A one-dimensional cluster A₂BC with contact forces

The real line holds two bosons A of mass 1, one particle B of mass 5 and one particle C of mass 1. H = Σpᵢ²/2mᵢ + Σgᵢⱼδ(xᵢ − xⱼ) over six pairs (ħ = 1), where g(AA) = 2, g(AB) = −2, g(AC) = −4 and g(BC) = −3. Is A₂BC stable, and where is the bottom E of its spectrum?

Decimal bounds, including those on the margin of stability, are rounded outwards (lower ones down, upper ones up). Percentages come from the printed bounds.

A pair of reduced mass μ has the cusp exp(−κ|x|), with κ = −μg: κ(AA) = −2 × 1/2 = −1, κ(AB) = 2 × 5/6 = 5/3, κ(AC) = 4 × 1/2 = 2 and κ(BC) = 3 × 5/6 = 5/2. So AB is bound at −½ × 5/3 × 2 = −5/3, AC is bound at −½ × 2 × 4 = −4 and BC is bound at −½ × 5/2 × 3 = −15/4.

Hall–Post: the internal kinetic energy is the sum of the pairs' relative ones with weights (mᵢ + mⱼ)/8, and each weight divides that pair's energy. Dropping the AA repulsion leaves E ≥ −2 × (5/3)/(3/4) − 2 × 4/(1/4) − (15/4)/(3/4) = −373/9 ≥ −41.4445.

Barta: E is at least the least Hψ/ψ of any positive ψ. The product ψ of the six cusps cancels every δ, and decays in each gap at the rate a = Σκ of the pairs spanning it. With vᵢ = −∂ᵢ ln ψ/mᵢ, the six orderings up to reflection have
ordering | a | v | Hψ/ψ = −Σ½mv² | probability
AABC | 8/3, 22/3, 13/2 | −8/3, −14/3, 1/6, 13/2 | −32/9 − 98/9 − 5/72 − 169/8 = −1283/36 | 0.1084
AACB | 8/3, 22/3, 35/6 | −8/3, −14/3, 3/2, 7/6 | −32/9 − 98/9 − 9/8 − 245/72 = −683/36 | 0.1208
ABAC | 8/3, 31/6, 13/2 | −8/3, −1/2, −4/3, 13/2 | −32/9 − 5/8 − 8/9 − 169/8 = −943/36 | 0.1539
ABCA | 8/3, 31/6, 8/3 | −8/3, −1/2, 5/2, 8/3 | −32/9 − 5/8 − 25/8 − 32/9 = −391/36 | 0.3751
ACAB | 8/3, 31/6, 35/6 | −8/3, −5/2, −2/3, 7/6 | −32/9 − 25/8 − 2/9 − 245/72 = −371/36 | 0.1715
BAAC | 35/6, 31/6, 13/2 | −7/6, 2/3, −4/3, 13/2 | −245/72 − 2/9 − 8/9 − 169/8 = −923/36 | 0.0703
The least value, in AABC, proves E ≥ −1283/36 ≥ −35.6389. The probabilities go as 1/Πa, and averaging with their unrounded values gives E ≤ −17.8310.

The v need not be a gradient. Squaring ∂ᵢ + mᵢvᵢ proves E ≥ −max Σ½mv² whenever the separation speeds of two neighbours, before and after their exchange, add up to at least −2g: −4 for AA, 4 for AB, 8 for AC and 6 for BC. The optimum rounds to this, with v reversed and negated in mirror images.
ordering | v | Σ½mv²
AABC | −1.71, −3.71, 0.14, 4.72 | 19.5323
AACB | −2.64, −4.64, 0.03, 1.45 | 19.5063
ABAC | −2.56, −0.53, −0.38, 5.56 | 19.50805
ABCA | −3.47, −0.66, 2.34, 4.4 | 19.52725
ACAB | −4.38, −3.08, 0.25, 1.44 | 19.55065
BAAC | −1.08, 0.89, −1.11, 5.59 | 19.55215
In ABCA, for instance, AB has 2.81 + 1.19 = 4 with BACA, BC has 3 + 3 = 6 with ACBA and CA has 2.06 + 5.94 = 8 with ABAC. Hence E ≥ −19.55215.

For an upper bound, let the rate in a gap depend freely on the two groups that it separates: a = 3.3 for A–ABC, 6.4 for B–A₂C, 5.8 for C–A₂B, 7.1 for A₂–BC and 5.8 for AB–AC.
ordering | probability | v | Σ½mv² | contacts Σga
AABC | 0.1424 | −3.3, −3.8, 0.26, 5.8 | 29.65 | 6.6 − 14.2 − 17.4 = −25
AACB | 0.1290 | −3.3, −3.8, 0.7, 1.28 | 17.01 | 6.6 − 28.4 − 19.2 = −41
ABAC | 0.1743 | −3.3, −0.5, 0, 5.8 | 22.89 | −6.6 − 11.6 − 23.2 = −41.4
ABCA | 0.3064 | −3.3, −0.5, 2.5, 3.3 | 14.64 | −6.6 − 17.4 − 13.2 = −37.2
ACAB | 0.1580 | −3.3, −2.5, −0.6, 1.28 | 12.85 | −13.2 − 23.2 − 12.8 = −49.2
BAAC | 0.0899 | −1.28, 0.6, 0, 5.8 | 21.10 | −12.8 + 11.6 − 23.2 = −24.4
The unrounded entries give E ≤ −18.6121, and sums of 3, 8 and 24 such functions, with identical particles told apart and then symmetrized, give −18.7019, −18.8784 and −18.9308 (1.0 s).

Against E ≤ −18.9308, relative gaps are 119% for Hall–Post, 88% for Barta and 3.1% for the unrounded v, whose bound is −19.5270 (10 ms). Dropping the AA repulsion lowers that to −22.373. Uncertified, the optimum's multipliers (and the trial state) give probability 0.256 (0.289) to ABCA, 0.203 (0.188) to ABAC and 0.194 (0.163) to AABC, the trial state's three likeliest orderings, while ⟨δ⟩ is 1.10 (1.31) for AA, 2.46 (2.55) for AB, 2.59 (2.48) for AC and 3.56 (3.47) for BC.

The same bound on the fragments gives thresholds of at least −12.6822 for A + ABC, at least −7.2074 for B + A₂C, −17/3 for AB + AC, −15/4 for A₂ + BC and at least −2.4624 for C + A₂B. So A₂BC is stable, by at least 6.2486, or about 33% of |E|.